Charge transfer with five strictly correlated electrons on 11 sites of a simple cubic lattice

A finite lattice model has five electrons, at most one per site. The sites are A (0,0,0), B (0,1,0), C (4,0,0), D (3,1,0), E (4,1,0), F (5,1,0), G (3,2,0), H (4,2,0), J (3,0,1), K (3,1,1), L (3,2,1). The Coulomb pair energy 60/r is rounded to w = 60, 42, 35, 30, 27, 24, 20, 19, 18, 17, 16, 15, 15, 13, 12, 12 at squared distances r² = 1, 2, 3, 4, 5, 6, 9, 10, 11, 13, 14, 16, 17, 20, 25, 26. For 0 ≤ x ≤ 0.8 the mean occupations are ρ = A 0.7, B 0.4, C 0.8 − x, D 0.3, E 0.4, F 1 − x, G 0.5, H 0.1 + x, J 0.3, K 0.1 + x, L 0.4. A plan is a mixture of configurations (lists of occupied sites) with these means, and V(x) is the least mean repulsion of any plan.

The pair energies are
   B  C  D  E  F  G  H  J  K  L
A 60 15 19 15 12 17 13 19 18 16
B    15 20 15 12 19 15 18 19 18
C       42 60 42 27 30 42 35 24
D          60 30 60 42 42 60 42
E             60 42 60 35 42 35
F                27 42 24 27 24
G                   60 27 42 60
H                      24 35 42
J                         60 30
K                            60

Lower bounds. For a potential u on the sites, let c be the least of repulsion minus summed u over the 462 configurations. Averaging over a plan gives V(x) ≥ c + Σ u_i ρ_i(x), a line of slope u_H + u_K − u_C − u_F. Each u below is optimal at the stated x, and a configuration that attains c is in brackets.
1. At x = 0, u = (0, 1, 46, 35, 72, 33, 22, 29, 7, 17, 8) has c = 285 − 141 = 144 (ABCEG) and Σuρ = 130.4 − 33x, so V ≥ 274.4 − 33x.
2. At x = 0.8, u = (0, 4, 7, 70, 59, 8, 65, 59, 30, 88, 57) has c = 289 − 216 = 73 (ABEGK) and Σuρ = 138.8 + 132x, so V ≥ 211.8 + 132x.
3. Lines 1 and 2 cross at x ≈ 0.38, where u = (0, 3, 19, 46, 59, 16, 34, 37, 10, 36, 26) has c = 289 − 132 = 157 (ABEGK) and Σuρ = 107.5 + 38x, so V ≥ 264.5 + 38x.
4. Lines 1 and 3 cross at x ≈ 0.14, where u = (0, 1, 24, 40, 61, 15, 27, 34, 3, 24, 15) has c = 271 − 99 = 172 (ABCDH) and Σuρ = 97.2 + 19x, so V ≥ 269.2 + 19x.
5. Lines 2 and 3 cross at x ≈ 0.56, where u = (0, 3, 17, 59, 59, 16, 52, 48, 23, 64, 48) has c = 289 − 178 = 111 (ABEGK) and Σuρ = 135.4 + 79x, so V ≥ 246.4 + 79x.
6. Lines 3 and 4 cross at x ≈ 0.25, where u = (0, 1, 21, 43, 61, 18, 30, 37, 7, 31, 22) has c = 292 − 130 = 162 (ABEHK) and Σuρ = 105.2 + 29x, so V ≥ 267.2 + 29x.
7. Lines 3 and 5 cross at x ≈ 0.44, where u = (0, 3, 19, 57, 59, 16, 48, 46, 21, 53, 37) has c = 289 − 163 = 126 (ABEGK) and Σuρ = 128.1 + 64x, so V ≥ 254.1 + 64x.
8. Lines 2 and 5 cross at x ≈ 0.65, where u = (0, 4, 15, 64, 63, 16, 59, 55, 30, 78, 55) has c = 289 − 204 = 85 (ABEGK) and Σuρ = 147.8 + 102x, so V ≥ 232.8 + 102x.
9. Lines 5 and 7 cross at x ≈ 0.51, where u = (0, 3, 19, 57, 59, 16, 48, 46, 21, 60, 44) has c = 289 − 170 = 119 (ABEGK) and Σuρ = 131.6 + 71x, so V ≥ 250.6 + 71x.
10. Lines 5 and 8 cross at x ≈ 0.59, where u = (0, 3, 15, 59, 59, 16, 54, 50, 23, 66, 50) has c = 289 − 182 = 107 (ABEGK) and Σuρ = 136 + 85x, so V ≥ 243 + 85x.

Upper bounds. At both ends, and wherever the highest line changes, a plan attains it:
x = 0: 0.2 ACDFL + 0.2 ACEFL + 0.2 BEFGJ + 0.1 ABCFG + 0.1 ACDFH + 0.1 ACFGK + 0.1 BCFGJ costs 0.2·266 + 0.2·303 + 0.2·279 + 0.1·246 + 0.1·287 + 0.1·262 + 0.1·253 = 274.4.
Lines 1 and 4, x = 5.2/52 = 0.1: 0.3 ACDFL + 0.3 BEFGJ + 0.1 ABCEG + 0.1 ACFGK + 0.1 ACFHK + 0.1 ACFHL costs 0.3·266 + 0.3·279 + 0.1·285 + 0.1·262 + 0.1·269 + 0.1·260 = 271.1.
Lines 4 and 6, x = 2/10 = 0.2: 0.3 BEFGJ + 0.2 ACDFL + 0.2 ACFGK + 0.1 ABEHK + 0.1 ACDHL + 0.1 ACFHL costs 0.3·279 + 0.2·266 + 0.2·262 + 0.1·292 + 0.1·285 + 0.1·260 = 273.
Lines 6 and 3, x = 2.7/9 = 0.3: 0.3 ACFGK + 0.2 ACDHL + 0.2 BEFGJ + 0.1 ABEHK + 0.1 ADFHL + 0.1 BEFJL costs 0.3·262 + 0.2·285 + 0.2·279 + 0.1·292 + 0.1·282 + 0.1·271 = 275.9.
Lines 3 and 7, x = 10.4/26 = 0.4: 0.2 ACFGK + 0.2 AEHJL + 0.1 ABEGK + 0.1 ACDHL + 0.1 ADFHL + 0.1 BCFGK + 0.1 BDFHJ + 0.1 BEFGK costs 0.2·262 + 0.2·289 + 0.1·289 + 0.1·285 + 0.1·282 + 0.1·265 + 0.1·269 + 0.1·305 = 279.7.
Lines 7 and 9, x = 3.5/7 = 0.5: 0.2 ACGHK + 0.2 AEHJL + 0.1 ABEGK + 0.1 ADFHK + 0.1 ADFHL + 0.1 BCFGK + 0.1 BDFJL + 0.1 BEFGK costs 0.2·292 + 0.2·289 + 0.1·289 + 0.1·298 + 0.1·282 + 0.1·265 + 0.1·260 + 0.1·305 = 286.1.
Lines 9 and 5, x = 4.2/8 = 0.525: 0.25 ACGHK + 0.15 AEHJL + 0.15 BEFGK + 0.125 BDFJL + 0.1 ABEGK + 0.1 ADFHK + 0.075 ADFHL + 0.025 ACHKL + 0.025 BFHJL costs 0.25·292 + 0.15·289 + 0.15·305 + 0.125·260 + 0.1·289 + 0.1·298 + 0.075·282 + 0.025·288 + 0.025·249 = 287.875.
Lines 5 and 10, x = 3.4/6 = 17/30: 7/30 BEFGK + 1/6 ACGHK + 1/6 ADHJL + 0.1 ABEGK + 0.1 ADFHK + 1/15 ACHKL + 1/15 AEHJL + 1/15 BFHJL + 1/30 ADFHL costs (7/30)·305 + (1/6)·292 + (1/6)·289 + 0.1·289 + 0.1·298 + (1/15)·288 + (1/15)·289 + (1/15)·249 + (1/30)·282 = 1747/6.
Lines 10 and 8, x = 10.2/17 = 0.6: 0.2 ACGHK + 0.2 ADHJL + 0.2 BEFGK + 0.1 ABEGK + 0.1 ADFHK + 0.1 AFHKL + 0.1 BEHJL costs 0.2·292 + 0.2·289 + 0.2·305 + 0.1·289 + 0.1·298 + 0.1·289 + 0.1·292 = 294.
Lines 8 and 2, x = 21/30 = 0.7: 0.2 AEHKL + 0.2 AFGHK + 0.1 ABEGK + 0.1 ACGHK + 0.1 ADHJL + 0.1 BDFHK + 0.1 BDHJL + 0.1 BEGJK costs 0.2·336 + 0.2·293 + 0.1·289 + 0.1·292 + 0.1·289 + 0.1·302 + 0.1·293 + 0.1·319 = 304.2.
x = 0.8: 0.2 AEHKL + 0.2 BGHJK + 0.1 ABEGK + 0.1 ADHJL + 0.1 ADHKL + 0.1 AEGHK + 0.1 AFGHK + 0.1 BDFHK costs 0.2·336 + 0.2·319 + 0.1·289 + 0.1·289 + 0.1·347 + 0.1·344 + 0.1·293 + 0.1·302 = 317.4.
Mixing neighbouring plans attains it in between, so V is exact throughout. Its greatest sag below its end-to-end chord is 16.2, and relative to that the largest gap was 105% with 2 lines, 30% with 3 or 4, 8.7% with 5 to 7 and 0.91% with 8 or 9.

At a kink two potentials are optimal, so their difference stops a combination of counts n from fluctuating:
x | slope | in every optimal plan
0.1 | −33 → 19 | 2n(KL) − 5n(AB) − 9n(J) − 16n(E) − 23n(F) − 27n(C) = −53, and also n(CJ) = 1
0.2 | 19 → 29 | 4n(KL) + n(J) − 3n(ABE) − 6n(C) = −5, and also n(CE) = 1
0.3 | 29 → 38 | 7n(K) + 6n(GL) + 5n(DJ) + 4n(B) + 2n(AH) = 15, and also n(DJK) = 1
0.4 | 38 → 64 | 17n(K) + 14n(G) + 11n(DJL) + 9n(H) = 31, and also n(GH) = 1
0.5 | 64 → 71 | n(KL) = 1
0.525 | 71 → 79 | 2n(GKL) + n(DHJ) − n(C) = 4
17/30 | 79 → 85 | n(GHKL) − n(C) = 2
0.6 | 85 → 102 | 7n(K) + 2n(J) − n(E) − 4n(B) − 5n(ACF) = −3, and also n(JK) = 1
0.7 | 102 → 132 | 5n(K) + 3n(DG) + 2n(H) + n(L) − 2n(E) − 4n(CF) = 6, and also n(DEGH) = 2
For any bias b between −33 and 19, V(x) − bx is least at x = 0.1.